Effective mass along ∇z from the ground state's density, in a face-centred orthorhombic lattice with space group F222

In the infinite continuum, H = −∇² + (∇²√ρ)/√ρ has ground state √ρ, where

ρ = 1 − 0.8 C₁ − 0.6 C₂
C₁ = cos x cos y cos z
C₂ = sin x sin y sin z

The coordinates are the phases of the reciprocal basis vectors, in which ∇² = ∂x² + 1.5∂y² + 2∂z². For small k along ∇z the lowest band is φ|k|². Bound φ = m/m*, which is also a mean-field condensate's superfluid fraction at this density.

Bounds are rounded outwards (lower ones down, upper ones up). Percentages come from the printed numbers.

For periodic u, the state √ρ exp(iκ(z + u)) has energy κ²J, where J = ⟨ρ|∇(z + u)|²⟩ is a mean over the cell. The best u is exact to order κ², so φ = min J/2. Subdividing the cell proves 0.19 ≤ ρ ≤ 1.81, so φ ≥ 0.19. By Cauchy–Schwarz, any conserved current also gives a lower bound. A uniform one gives φ ≥ 1/⟨1/ρ⟩ ≥ 0.85, and straight streamlines (Leggett) the mean of each line's harmonic mean, φ ≥ 0.86. At fixed z, ρ averages to 1, so no u(z) improves on φ ≤ 1.

Any u has a residual r = ∇·ρ∇(z + u), and correcting it would lower J by exactly ⟨r (−∇·ρ∇)⁻¹ r⟩. Replacing ρ there by its extremes puts the minimum between J − R/0.19 and J − R/1.81, where R = ⟨r (−∇²)⁻¹ r⟩. These eight waves are needed, with −∇²f = tf:

wave | t | mean square
f₁ = sin x sin y cos z | 4.5 | 1/8
f₂ = cos x cos y sin z | 4.5 | 1/8
f₃ = sin 2z | 8 | 1/2
f₄ = sin 2x sin 2y | 10 | 1/4
f₅ = cos 2x sin 2z | 12 | 1/4
f₆ = cos 2y sin 2z | 14 | 1/4
f₇ = sin 2x sin 2y cos 2z | 18 | 1/8
f₈ = cos 2x cos 2y sin 2z | 18 | 1/8

∇z·∇C₁ = −2 f₂ and ∇z·∇C₂ = 2 f₁. So u = 0 has r = −1.2 f₁ + 1.6 f₂ and R = 1.2²×(1/8)/4.5 + 1.6²×(1/8)/4.5 ≈ 0.1111, giving 0.707 ≤ φ ≤ 0.970, which gains nothing from below. Next vary u in f₁ and f₂.

−∇·(C₁∇f₁) = (5/8) f₄ + (9/8) f₇
−∇·(C₂∇f₁) = (1/2) f₃ − (3/4) f₅ − (7/8) f₆ + (9/8) f₈
−∇·(C₁∇f₂) = (1/2) f₃ + (3/4) f₅ + (7/8) f₆ + (9/8) f₈
−∇·(C₂∇f₂) = (5/8) f₄ − (9/8) f₇

With coefficients c₁ and c₂, J = 2 + 0.3 c₁ − 0.4 c₂ + 0.5625 c₁² + 0.5625 c₂². Near its minimum, u = −0.27 f₁ + 0.36 f₂ has J ≈ 1.8889 and
r = 0.015 f₁ − 0.02 f₂ + 0.063 f₃ + 0.3375 f₅ + 0.39375 f₆ − 0.486 f₇ + 0.14175 f₈.
Then R ≈ 0.00719 (its largest parts being 39% from f₆, 33% from f₅ and 23% from f₇), so 0.925 ≤ φ ≤ 0.943. The best u has the symmetry of ∇z·∇ρ, and all such waves up to a cutoff give:

symmetrized waves in u | J/2 ≤ | φ ≥ | φ ≤ | width/(1 − φ) | time
2 with t ≤ 4.5 | 0.945 | 0.926 | 0.943 | 28% | 1 ms
5 with t ≤ 12 | 0.944 | 0.930 | 0.942 | 20% | 1 ms
12 with t ≤ 18 | 0.9407 | 0.9387 | 0.9405 | 3.0% | 9 ms
27 with t ≤ 32 | 0.94043 | 0.93957 | 0.94034 | 1.3% | 1 ms
60 with t ≤ 56 | 0.940224 | 0.940167 | 0.940218 | 0.085% | 2 ms
132 with t ≤ 92.5 | 0.9402100 | 0.9402055 | 0.9402096 | 0.0069% | 11 ms
292 with t ≤ 156.5 | 0.94020874 | 0.94020858 | 0.94020873 | 0.00025% | 23 ms

So 1.06359361 ≤ m*/m ≤ 1.06359379. Second order in ρ − 1 gives 1 − 0.1111/2, which is provably too high, by about 7.1% of 1 − φ. Along ∇x, φ lies in [0.9704, 0.9705], so that direction is lighter. Along ∇y, φ lies in [0.9553, 0.9554], so that direction is lighter.

Changing the modulation gives:

ρ | second order | certified φ
1 − 0.4 C₁ − 0.3 C₂ | 0.9861 | [0.9858, 0.9859]
1 − 0.6 C₂ | 0.9800 | [0.9792, 0.9793]
1 − 0.8 C₁ | 0.9644 | [0.9619, 0.9620]